Temple and Schur bounds for Fe₅ as a 5-site fragment of the face-centred cubic lattice

All 5 sites are Fe³⁺ (s = 5/2). H = Σ J Sᵢ·Sⱼ over 5 bonds (model values, cm⁻¹):
J = 25 on 1–4
J = 24 on 3–4
J = 20 on 2–4, 4–5
J = 15 on 1–3
Bound E(S), the lowest energy of total spin S, and find the ground state's spin.

Bounds are rounded outwards (lower ones down, upper ones up), and the squared elements w and the terms of Schur's sum are rounded up. Errors and differences come from the printed numbers.

With S(…) summing spins, H is H₀ = 15 S₁·S₃ + 20 S(1,2,3,5)·S₄ plus V = 5 S₁·S₄ + 4 S₃·S₄. If S(1,3), S(1,3,5) and S(1,2,3,5) have spins a, b and c, H₀ has Kambe's levels ε = 7.5 a(a+1) − 10 c(c+1) + 10 S(S+1) − 218.75. Piece by piece,
  4 S₄·S(1,3) ≥ −4×(5/2)×(5 + 1) = −60
  S₁·S₄ ≥ −(5/2)×(5/2 + 1) = −8.75
Pairs in several pieces get their full J: 4 + 1 = 5 on 1–4. So V ≥ −60 − 8.75 = −68.75.

By Weyl, a sector's nth level is at least its nth ε − 68.75; ρ is this bound for n = 2. Its first Kambe state has ⟨H⟩ = η ≥ E, where each bond of V adds J × projection factors × the dot product of the groups it joins. V's squared elements w to other states follow from 6j symbols, and only nonzero ones are listed. Temple gives E ≥ η − Σw/(ρ − η) if η < ρ. The Schur complement gives E ≥ L if L < ρ and Σ w/(ε − 68.75 − L) ≤ η − L.

S = 13/2, 79 multiplets: (a, b, c) = (4, 13/2, 9) at ε = −481.25, (5, 13/2, 9) at −406.25, (5, 15/2, 9) at −406.25, (3, 11/2, 8) at −361.25, …
  η = −481.25 + 5×(2/9)×(−25) + 4×(2/9)×(−25) = −531.25, and ρ = −475.
  To (5, 13/2, 9) at −406.25: w = (5 − 4)²×625/972 < 0.6431
  To (5, 15/2, 9) at −406.25: w = (5 − 4)²×625/1944 < 0.3216
  To (3, 11/2, 8) at −361.25: w = (5 − 4)²×6175/1377 < 4.485
  To (4, 11/2, 8) at −301.25: w = (5 + 4)²×475/612 < 62.87
  To (4, 13/2, 8) at −301.25: w = (5 + 4)²×475/1377 < 27.95
  To (5, 11/2, 8) at −226.25: w = (5 − 4)²×475/77112 < 0.00616
  To (5, 13/2, 8) at −226.25: w = (5 − 4)²×475/66096 < 0.007187
  To (5, 15/2, 8) at −226.25: w = (5 − 4)²×325/231336 < 0.001405
  Temple: E ≥ −531.25 − 96.284452/56.25 ≥ −532.962.
  Schur: L = −531.873 works, as 0.6431/56.873 + 0.3216/56.873 + 4.485/101.873 + 62.87/161.873 + 27.95/161.873 + 0.00616/236.873 + 0.007187/236.873 + 0.001405/236.873 ≤ 0.0114 + 0.0057 + 0.0441 + 0.3884 + 0.1727 + 0.0001 + 0.0001 + 0.0001 = 0.6226 ≤ 0.623.

S = 11/2, 100 multiplets: (a, b, c) = (3, 11/2, 8) at ε = −491.25, (4, 11/2, 8) at −431.25, (4, 13/2, 8) at −431.25, (2, 9/2, 7) at −376.25, …
  η = −491.25 + 5×(3/16)×(−45/2) + 4×(3/16)×(−45/2) = −16935/32, between −529.2188 and −529.2187, and ρ = −500.
  To (4, 11/2, 8) at −431.25: w = (5 − 4)²×5625/3328 < 1.691
  To (4, 13/2, 8) at −431.25: w = (5 − 4)²×625/832 < 0.7513
  To (2, 9/2, 7) at −376.25: w = (5 − 4)²×5049/896 < 5.636
  To (3, 9/2, 7) at −331.25: w = (5 + 4)²×85/128 < 53.79
  To (3, 11/2, 7) at −331.25: w = (5 + 4)²×255/1024 < 20.18
  To (4, 9/2, 7) at −271.25: w = (5 − 4)²×425/18144 < 0.02343
  To (4, 11/2, 7) at −271.25: w = (5 − 4)²×2125/89856 < 0.02365
  To (4, 13/2, 7) at −271.25: w = (5 − 4)²×275/67392 < 0.004081
  Temple: E ≥ −529.2188 − 82.099461/29.2187 ≥ −532.029.
  Schur: L = −529.937 works, as 1.691/29.937 + 0.7513/29.937 + 5.636/84.937 + 53.79/129.937 + 20.18/129.937 + 0.02343/189.937 + 0.02365/189.937 + 0.004081/189.937 ≤ 0.0565 + 0.0251 + 0.0664 + 0.414 + 0.1554 + 0.0002 + 0.0002 + 0.0001 = 0.7179 ≤ 0.7182.

S = 9/2, 115 multiplets: (a, b, c) = (2, 9/2, 7) at ε = −486.25, (3, 9/2, 7) at −441.25, (3, 11/2, 7) at −441.25, (4, 9/2, 7) at −381.25, …
  η = −486.25 + 5×(1/7)×(−20) + 4×(1/7)×(−20) = −14335/28, between −511.96429 and −511.96428, and ρ = −510.
  To (3, 9/2, 7) at −441.25: w = (5 − 4)²×13500/3773 < 3.5781
  To (3, 11/2, 7) at −441.25: w = (5 − 4)²×10125/7546 < 1.3418
  To (1, 7/2, 6) at −376.25: w = (5 − 4)²×540/91 < 5.9341
  To (2, 7/2, 6) at −346.25: w = (5 + 4)²×375/728 < 41.724
  To (2, 9/2, 6) at −346.25: w = (5 + 4)²×375/2548 < 11.922
  To (3, 7/2, 6) at −301.25: w = (5 − 4)²×405/5096 < 0.079475
  To (3, 9/2, 6) at −301.25: w = (5 − 4)²×50625/784784 < 0.064509
  To (3, 11/2, 6) at −301.25: w = (5 − 4)²×3645/392392 < 0.0092892
  Temple: E ≥ −511.96429 − 64.6532732/1.96428 ≥ −544.879.
  Schur: L = −513.867 works, as 3.5781/3.867 + 1.3418/3.867 + 5.9341/68.867 + 41.724/98.867 + 11.922/98.867 + 0.079475/143.867 + 0.064509/143.867 + 0.0092892/143.867 ≤ 0.9253 + 0.34699 + 0.08617 + 0.42203 + 0.12059 + 0.00056 + 0.00045 + 0.00007 = 1.90216 ≤ 1.90271.

S = 7/2, 120 multiplets: (a, b, c) = (1, 7/2, 6) at ε = −466.25, (2, 7/2, 6) at −436.25, (2, 9/2, 6) at −436.25, (3, 7/2, 6) at −391.25, …
  η = −466.25 + 5×(1/12)×(−35/2) + 4×(1/12)×(−35/2) = −479.375, and ρ = −505.
  To (2, 7/2, 6) at −436.25: w = (5 − 4)²×1225/162 < 7.562
  To (2, 9/2, 6) at −436.25: w = (5 − 4)²×175/81 < 2.161
  To (0, 5/2, 5) at −361.25: w = (5 − 4)²×15925/3168 < 5.027
  To (1, 5/2, 5) at −346.25: w = (5 + 4)²×325/1056 < 24.93
  To (1, 7/2, 5) at −346.25: w = (5 + 4)²×325/6336 < 4.155
  To (2, 5/2, 5) at −316.25: w = (5 − 4)²×65/198 < 0.3283
  To (2, 7/2, 5) at −316.25: w = (5 − 4)²×325/1782 < 0.1824
  To (2, 9/2, 5) at −316.25: w = (5 − 4)²×35/1782 < 0.01965
  Temple fails, as η ≥ ρ.
  Schur: L = −505.38 works, as 7.562/0.38 + 2.161/0.38 + 5.027/75.38 + 24.93/90.38 + 4.155/90.38 + 0.3283/120.38 + 0.1824/120.38 + 0.01965/120.38 ≤ 19.9 + 5.6869 + 0.0667 + 0.2759 + 0.046 + 0.0028 + 0.0016 + 0.0002 = 25.9801 ≤ 26.005.

Diagonalization certifies −531.74943 ≤ E(13/2) ≤ −531.74942. Errors from that upper end, relative to η − E ≈ −531.25 + 531.74942 = 0.49942, with Schur and Ritz keeping the lowest Kambe states exactly:
  Weyl: ≥ −550 (3654%)
  Temple: ≥ −532.962 (243%)
  1 state: ≥ −531.873 (25%), ≤ −531.25 (100%)
  3 states: ≥ −531.867 (24%), ≤ −531.264 (97.2%)
  6 states: ≥ −531.74986 (0.088%), ≤ −531.7468 (0.52%)
  10 states: ≥ −531.74979 (0.074%), ≤ −531.7473 (0.42%)
  16 states: ≥ −531.74943 (<0.01%), ≤ −531.74940 (<0.01%)
Second-order perturbation theory, −531.25 − 0.6431/75 − 0.3216/75 − 4.485/120 − 62.87/180 − 27.95/180 − 0.00616/255 − 0.007187/255 − 0.001405/255 ≈ −531.805, is too low by 11% of η − E.

For other spins Weyl gives E(15/2) ≥ −525 from (5, 15/2, 10), E(5/2) ≥ −500 from (0, 5/2, 5), E(3/2) ≥ −450 from (0, 5/2, 4), and no less for the rest. So S = 13/2 is lowest, by between −529.937 + 531.74942 = 1.81242 and −529.2187 + 531.74943 = 2.53073 cm⁻¹.